A spin glass with unequal bonds on the square lattice, repeating every 25 sites

The infinite square lattice consists of the integer points (x, y), with metric R² = x² + y². Spins σ = ±1 have H = −Σ J σσ′, with bonds on the pairs at R² = 1. The couplings have periods (5,0) and (0,5). Counting x from 0 along each row, the rows y = 0 to 4 of a cell are abcde, fghij, klmno, pqrst, uvwxy. Two letters name a bond, which may cross into the next cell. Unless listed, J = 1.

Sample 1: J = −1 on dx, jo, pt; J = −2 on ab; J = 2 on bg, bv, fj, kp, no, rs, rw, sx, uv; J = −3 on ch, kl; J = 3 on cw, fg, fk, ko, lq, ot, qr, st, vw.
Sample 2: J = −1 on bv, cw, dx, lq, mr, pu, uy; J = 2 on cd, di, fg, jo, kl, ko, no, ns, pt, rs, sx; J = −3 on uv; J = 3 on bc, bg, ej, ey, fk, gl, kp, lm, xy.
Sample 3: J = −1 on af, au, cw, ej, gh, ij, lm, no, ns, rw, uy, wx; J = −2 on gl, vw; J = 2 on hi, uv; J = −3 on de, kp, pq, pt, sx; J = 3 on ae, ch, ko, mr, st.
Sample 4: J = −1 on af, ey, gh, hi, jo, kl, lm, pt, pu, rs, ty; J = −2 on rw; J = 2 on au, gl, kp, mr, ns, ot, qr, vw; J = −3 on ej, fk, in, lq, sx, uy, wx; J = 3 on de, uv.

Bound each sample's ground-state energy per cell, E₀, over all configurations of the infinite lattice.

Per cell, E = −S + 2W, where S is the sum of the strengths |J|, and W is that sum over the broken (positive) terms. A loop with a negative product of J is frustrated: it must break a bond. If such loops are weighted so that those through each term add to at most its strength, their total weight is at most W. Those tried here repeat no letter, and loops must close in the infinite lattice.

Sample 1 has S = 82. Its shortest candidates have 4 terms (abgf, abvu, bchg, cdih, cdxw, deyx, fglk, fjok, ijon, klqp, kotp, ptyu), and the best weights give W ≥ 9. Breaking af, au, bc, di, dx, gl, jo, pq, pt in every cell would pay for these, but gives abgfje no break. Allowing up to 6, 8 terms (36, 118 candidates) gives 19/2, 10.
The certificate puts weight 1 on abgf, abvu, bchg, cdih, deyx, fglk, fjok, klqp, kotp, klqvuyto. So E₀ ≥ −82 + 2·10 = −62.
Setting σ = −1 only on b, c, and reversing all spins with each step of (0,5), breaks au, bg, cd, ey, jo, kl, pt, so W = 10 and E₀ = −62. The shortest loops proved 90% of W.

Sample 2 has S = 81. Its shortest candidates have 4 terms (aeyu, deyx, klqp, mnsr), and the best weights give W ≥ 4. Breaking ae, de, lq, mn in every cell would pay for these, but gives afjeyu no break. Allowing up to 6 terms (18 candidates) gives 5.
The certificate puts weight 1 on aeyu, klqp, mnsr, cdeyxw, dijeyx. So E₀ ≥ −81 + 2·5 = −71.
Setting σ = +1 only on u, and reversing all spins with each step of (0,5), breaks ey, lq, mr, so W = 5 and E₀ = −71. The shortest loops proved 80% of W.

Sample 3 has S = 74. Its shortest candidates have 4 terms (abgf, abvu, bchg, deji, deyx, fglk, ghml, lmrq, mnsr, pqvu, rsxw, styx), and the best weights give W ≥ 8. Breaking ab, bc, di, fg, lm, pu, rs, xy in every cell would pay for these, but gives bghcwv no break. Allowing up to 6, 8 terms (36, 122 candidates) gives 17/2, 9.
The certificate puts weight 1 on abvu, bchg, deyx, fglk, lmrq, mnsr, pqvu, aedijf, cdejonih. So E₀ ≥ −74 + 2·9 = −56.
Setting σ = +1 only on a, e, f, j, k, l, o, q, s, t, w, y breaks ab, af, ej, fg, gh, qr, qv, rs, xy, so W = 9 and E₀ = −56. The shortest loops proved 89% of W. A ground state can break terms with spare strength only at zero density, and here these are ae, ch, cw, gl, hi, hm, ko, kp, mr, ot, pq, pt, rw, st, sx, ty, uy, vw, wx.

Sample 4 has S = 77. Its shortest candidates have 4 terms (abgf, bchg, cdih, cdxw, deji, deyx, kotp, mnsr, pqvu, qrwv), and the best weights give W ≥ 6. Breaking bg, di, dx, ko, mn, qv in every cell would pay for these, but gives fjotpk no break. Allowing up to 6 terms (36 candidates) gives 8.
The certificate puts weight 1 on bchg, deji, deyx, qrwv, fjotpk, hinsrm, kotyup, mnsxwr. So E₀ ≥ −77 + 2·8 = −61.
Setting σ = +1 only on f, g, i, j, l, x, y breaks bg, di, dx, pt, pu, rs, rw, so W = 8 and E₀ = −61. The shortest loops proved 75% of W.

All this took 0.3 s, with the cell's loops already listed.